A ladder of bounds on the lowest ¹Σ⁺, ³Σ⁺ and ³Π levels of LiHeH₂⁵⁺ (line, R = 0.8 bohr)

Two electrons move in the continuum around fixed nuclei: He, Li, H(1) and H(2) lie on a line in that order, with spacing R, where R = 0.8. In atomic units Ĥ = h₁ + h₂ + 1/r₁₂, with h = −∇²/2 − 2/r_He − 3/r_Li − 1/r_H(1) − 1/r_H(2). Energies omit the nuclear repulsion, 1/0.8 + 3/0.8 + 6/0.8 + 2/1.6 + 3/1.6 + 2/2.4 ≈ 16.458. The point group is C∞v, of whose rotations about the z axis only multiples of 45° are used to sort the states. In each of the sectors ¹Σ⁺ (totally symmetric), ³Σ⁺ and ³Π (transforming like x), the levels are E₀ ≤ E₁ ≤ …, with each multiplet counted once. Enclose E₀.

Bounds are rounded outwards (lower ones and ρ down, upper ones up). Percentage gaps come from the printed numbers.

The simplest bound unites the centres. With the hydrogen-like g_A = −∇²/2 − 7/r_A, h = (2/7)g_He + (3/7)g_Li + (1/7)g_H(1) + (1/7)g_H(2), so dropping the repulsion and filling each g's shells gives at least −49 for singlets (1s²) and −30.625 for triplets (1s 2s). The states of h below −1.19 are counted by the eigenvalues above 1 of its Birman–Schwinger kernel. Expanding that in 2024 Sturmians, with a bound on the rest, shows that eigenvalue number 31 is at most 0.96, so there are only 30: 10×σ + 6×π + 3×δ + φ. Gaussian orbitals |i⟩ approximate those, and 5×σ + 3×π + δ more allow for correlation. Bounds on their residuals prove h ≥ Σ eᵢ|i⟩⟨i| − 1.19(1 − P), where P projects on all 43. These are the main ones used below, with their radius about the centre of charge, their mean inverse distance from each kind of centre (which shows where they sit) and their e:

orbital | √⟨r²⟩ | ⟨1/r_He⟩ | ⟨1/r_Li⟩ | ⟨1/r_H(1)⟩ | ⟨1/r_H(2)⟩ | e
1σ | 0.587 | 1.43 | 3.00 | 1.19 | 0.61 | −8.922
2σ | 1.04 | 1.84 | 1.28 | 1.21 | 0.69 | −5.578
3σ | 1.35 | 0.93 | 1.24 | 1.23 | 1.13 | −4.259
1π | 1.19 | 0.89 | 1.10 | 0.84 | 0.56 | −3.992
4σ | 1.7 | 0.77 | 0.78 | 0.71 | 0.73 | −2.990
2π | 1.8 | 0.68 | 0.68 | 0.72 | 0.63 | −2.596
5σ | 2.1 | 0.63 | 0.68 | 0.83 | 0.65 | −2.513
3π | 2.5 | 0.51 | 0.59 | 0.50 | 0.40 | −2.075
4π | 2.6 | 0.47 | 0.45 | 0.47 | 0.49 | −1.608

¹Σ⁺ has 15·16/2 (σ⊗σ) + 9·10/2 (π⊗π) + 4·5/2 (δ⊗δ) + 1·2/2 (φ⊗φ) = 176 configurations. ³Σ⁺ has 15·14/2 (σ⊗σ) + 9·8/2 (π⊗π) + 4·3/2 (δ⊗δ) = 147 configurations. ³Π has 15·9 (σ⊗π) + 9·4 (π⊗δ) + 4·1 (δ⊗φ) = 175 configurations. Without repulsion a configuration has its bare energy, the sum of its e. A state with an electron outside P is only known to lie above −8.922 − 1.19 = −10.112, a ceiling on every bound from these orbitals. Bazley's projection restores part of the repulsion: by Cauchy–Schwarz, 1/r₁₂ is at least the operator that is (Q r₁₂ Q)⁻¹ on a set Q of configurations and 0 elsewhere, so that replacement lowers every level.

Alone in Q, a configuration is lifted by 1/⟨r₁₂⟩, which is less than its true ⟨1/r₁₂⟩, while the others stay at their bare energies. The lowest few are:

sector | configuration | bare | ⟨r₁₂⟩ | bare + 1/⟨r₁₂⟩ | ⟨1/r₁₂⟩
¹Σ⁺ | (1σ)² | −8.922 − 8.922 = −17.844 | 0.7077 | −16.43 | 1.90
¹Σ⁺ | 1σ 2σ | −8.922 − 5.578 = −14.500 | 0.9345 | −13.43 | 1.41
¹Σ⁺ | 1σ 3σ | −8.922 − 4.259 = −13.181 | 1.376 | −12.45 | 1.09
¹Σ⁺ | 1σ 4σ | −8.922 − 2.990 = −11.912 | 1.657 | −11.31 | 0.768
³Σ⁺ | 1σ 2σ | −8.922 − 5.578 = −14.500 | 1.177 | −13.65 | 0.988
³Σ⁺ | 1σ 3σ | −8.922 − 4.259 = −13.181 | 1.425 | −12.48 | 0.818
³Σ⁺ | 1σ 4σ | −8.922 − 2.990 = −11.912 | 1.672 | −11.31 | 0.698
³Σ⁺ | 1σ 5σ | −8.922 − 2.513 = −11.435 | 2.036 | −10.94 | 0.614
³Π | 1σ 1π | −8.922 − 3.992 = −12.914 | 1.266 | −12.12 | 0.931
³Π | 1σ 2π | −8.922 − 2.596 = −11.518 | 1.761 | −10.95 | 0.664
³Π | 1σ 3π | −8.922 − 2.075 = −10.997 | 2.379 | −10.58 | 0.531
³Π | 1σ 4π | −8.922 − 1.608 = −10.530 | 2.559 | −10.14 | 0.453

With Q made of all configurations of the lowest orbitals (45 s in all), each sector's first two levels are bounded as follows:

orbitals | size of Q in ¹Σ⁺ | E₀ ≥ | E₁ ≥ | size of Q in ³Σ⁺ | E₀ ≥ | E₁ ≥ | size of Q in ³Π | E₀ ≥ | E₁ ≥
1 | 1 | −16.432 | −14.500 | 0 | −14.500 | −13.181 | 0 | −12.914 | −11.518
2 | 3 | −16.409 | −13.426 | 1 | −13.651 | −13.181 | 0 | −12.914 | −11.518
3 | 6 | −16.354 | −13.417 | 3 | −13.625 | −12.472 | 0 | −12.914 | −11.518
5 | 7 | −16.344 | −13.417 | 3 | −13.625 | −12.472 | 3 | −12.117 | −11.518
8 | 13 | −16.333 | −13.400 | 7 | −13.620 | −12.470 | 8 | −12.108 | −10.997
12 | 25 | −16.315 | −13.370 | 16 | −13.601 | −12.444 | 14 | −12.105 | −10.997
18 | 47 | −16.309 | −13.363 | 34 | −13.598 | −12.441 | 36 | −12.082 | −10.940
30 | 83 | −16.300 | −13.354 | 63 | −13.593 | −12.435 | 81 | −12.073 | −10.924
36 | 121 | −16.288 | −13.324 | 97 | −13.588 | −12.429 | 123 | −12.068 | −10.905
43 | 176 | −16.182 | −13.264 | 147 | −13.554 | −12.399 | 175 | −12.035 | −10.900

For a normalized ψ of K symmetrized correlated Gaussians, λ = ⟨Ĥ⟩ is an upper bound and r = (Ĥ − λ)ψ is the residual. If λ < ρ ≤ E₁, then (Ĥ − E₀)(Ĥ − ρ) ≥ 0, which gives Temple's E₀ ≥ λ − ‖r‖²/(ρ − λ). Even with half its kinetic energy, h is certified to stay above −14.2. So with T the electrons' kinetic energy and any s > 0, Ĥ + c ≥ (T + s)/2 for c = 28.4 + s/2. Dividing the product by Ĥ + c discounts the residual's short wavelengths, and gives the weighted bound E₀ ≥ λ − μ(ρ + c)/(ρ − λ) for a certified μ ≥ 2⟨r|(T + s)⁻¹|r⟩. Both norms are rounded up far enough to cover the rounding of λ.

¹Σ⁺ has ρ = −13.264, s = 5 and c = 30.9:

K | λ | ‖r‖² | μ | Temple's bound | weighted bound | seconds
4 | −15.918 | 28.1 | 0.263 | −26.6 | −17.666 | 0.1
8 | −16.019 | 20.6 | 0.109 | −23.50 | −16.717 | 0.3
16 | −16.058 | 13.1 | 0.0288 | −20.75 | −16.240 | 0.5
32 | −16.0689 | 5.83 | 0.00587 | −18.15 | −16.1059 | 0.9
64 | −16.07092 | 2.59 | 0.000699 | −16.994 | −16.07532 | 2.5
128 | −16.071155 | 1.20 | 7.84×10⁻⁵ | −16.499 | −16.071648 | 7.0
256 | −16.0711812 | 0.424 | 6.00×10⁻⁶ | −16.223 | −16.0712189 | 30

In the last row ρ − λ = 2.8071812, so the weighted bound subtracts 6.00×10⁻⁶·17.636/2.8071812 ≤ 0.0000377.

³Σ⁺ has ρ = −12.399, s = 5 and c = 30.9:

K | λ | ‖r‖² | μ | Temple's bound | weighted bound | seconds
4 | −13.190 | 29.9 | 0.578 | −51.0 | −26.710 | 0.08
8 | −13.419 | 22.4 | 0.226 | −35.4 | −17.519 | 0.2
16 | −13.512 | 13.6 | 0.0613 | −25.8 | −14.531 | 0.4
32 | −13.535 | 7.38 | 0.0133 | −20.04 | −13.752 | 0.9
64 | −13.5401 | 3.16 | 0.00184 | −16.31 | −13.5700 | 2.1
128 | −13.54080 | 1.33 | 0.000183 | −14.71 | −13.54377 | 7.3
256 | −13.540863 | 0.547 | 2.05×10⁻⁵ | −14.020 | −13.541196 | 30

In the last row ρ − λ = 1.141863, so the weighted bound subtracts 2.05×10⁻⁵·18.501/1.141863 ≤ 0.000333.

³Π has ρ = −10.9, s = 5 and c = 30.9 (its Gaussians also reach ³Φ, which Bazley's bound puts above −10.112):

K | λ | ‖r‖² | μ | Temple's bound | weighted bound | seconds
4 | −11.887 | 17.7 | 0.190 | −29.9 | −15.738 | 0.1
8 | −11.984 | 11.9 | 0.0699 | −23.0 | −13.274 | 0.2
16 | −12.012 | 8.44 | 0.0197 | −19.61 | −12.367 | 0.5
32 | −12.0212 | 3.61 | 0.00425 | −15.25 | −12.0971 | 1.4
64 | −12.0227 | 1.90 | 0.000704 | −13.72 | −12.0353 | 4.1
128 | −12.02296 | 0.750 | 0.000152 | −12.691 | −12.02567 | 15
256 | −12.023008 | 0.411 | 3.85×10⁻⁵ | −12.389 | −12.023694 | 55

In the last row ρ − λ = 1.123008, so the weighted bound subtracts 3.85×10⁻⁵·20/1.123008 ≤ 0.000686.

Here are the lower bounds together. In brackets is each one's gap to the best upper bound, relative to the ionization energy (the ion's ground energy, from a separate trial function, less this level's upper bound: −8.921 + 16.071 = 7.150 for ¹Σ⁺, −8.921 + 13.540 = 4.619 for ³Σ⁺, −8.921 + 12.023 = 3.102 for ³Π).

method | ¹Σ⁺ | ³Σ⁺ | ³Π
united centres | −49 (461%) | −30.625 (370%) | −30.625 (600%)
bare | −17.844 (25%) | −14.500 (21%) | −12.914 (29%)
Bazley, one configuration | −16.432 (5.0%) | −13.651 (2.4%) | −12.124 (3.3%)
Bazley, 43 orbitals | −16.182 (1.5%) | −13.554 (0.28%) | −12.035 (0.39%)
Temple | −16.223 (2.1%) | −14.020 (10%) | −12.389 (12%)
weighted | −16.0712189 (0.00053%) | −13.541196 (0.0072%) | −12.023694 (0.022%)
E₀ ∈ | [−16.0712189, −16.0711812] | [−13.541196, −13.540863] | [−12.023694, −12.023008]

³Σ⁺ − ¹Σ⁺ is in [2.5299852, 2.5303559], and the first row whose bound on ³Σ⁺ proves that order is "bare". ³Π − ¹Σ⁺ is in [4.0474872, 4.0482109], and the first row whose bound on ³Π proves that order is "bare". Adding at least 16.458 for the centres puts ¹Σ⁺ above 0.386, at least 7.608 above separated ground-state Li⁺ + He²⁺ + H⁺ + H⁺ (at most −(3 − 5/16)² ≤ −7.222, by a screened 1s² trial function). Adding at least 16.458 for the centres puts ³Σ⁺ above 2.916, at least 9.416 above separated ground-state Li²⁺ + He⁺ + H⁺ + H⁺ (−9/2 − 2 = −6.5). The lowest triplet is ³Σ⁺, as the same methods give ³Π ≥ −12.023694, ³Δ ≥ −10.619 and at least −10.112 in every other sector. The last trial functions have these means, which are not bounds (Σ runs over the electrons, and equivalent centres are averaged):

state | kinetic energy | r₁₂ | 1/r₁₂ | Σ1/r_He | Σ1/r_Li | Σ1/r_H(1) | Σ1/r_H(2)
¹Σ⁺ | 8.117 | 0.803 | 1.646 | 2.897 | 5.492 | 2.348 | 1.216
³Σ⁺ | 7.929 | 1.25 | 0.926 | 3.148 | 4.110 | 2.421 | 1.348
³Π | 6.623 | 1.38 | 0.849 | 2.260 | 3.943 | 1.985 | 1.162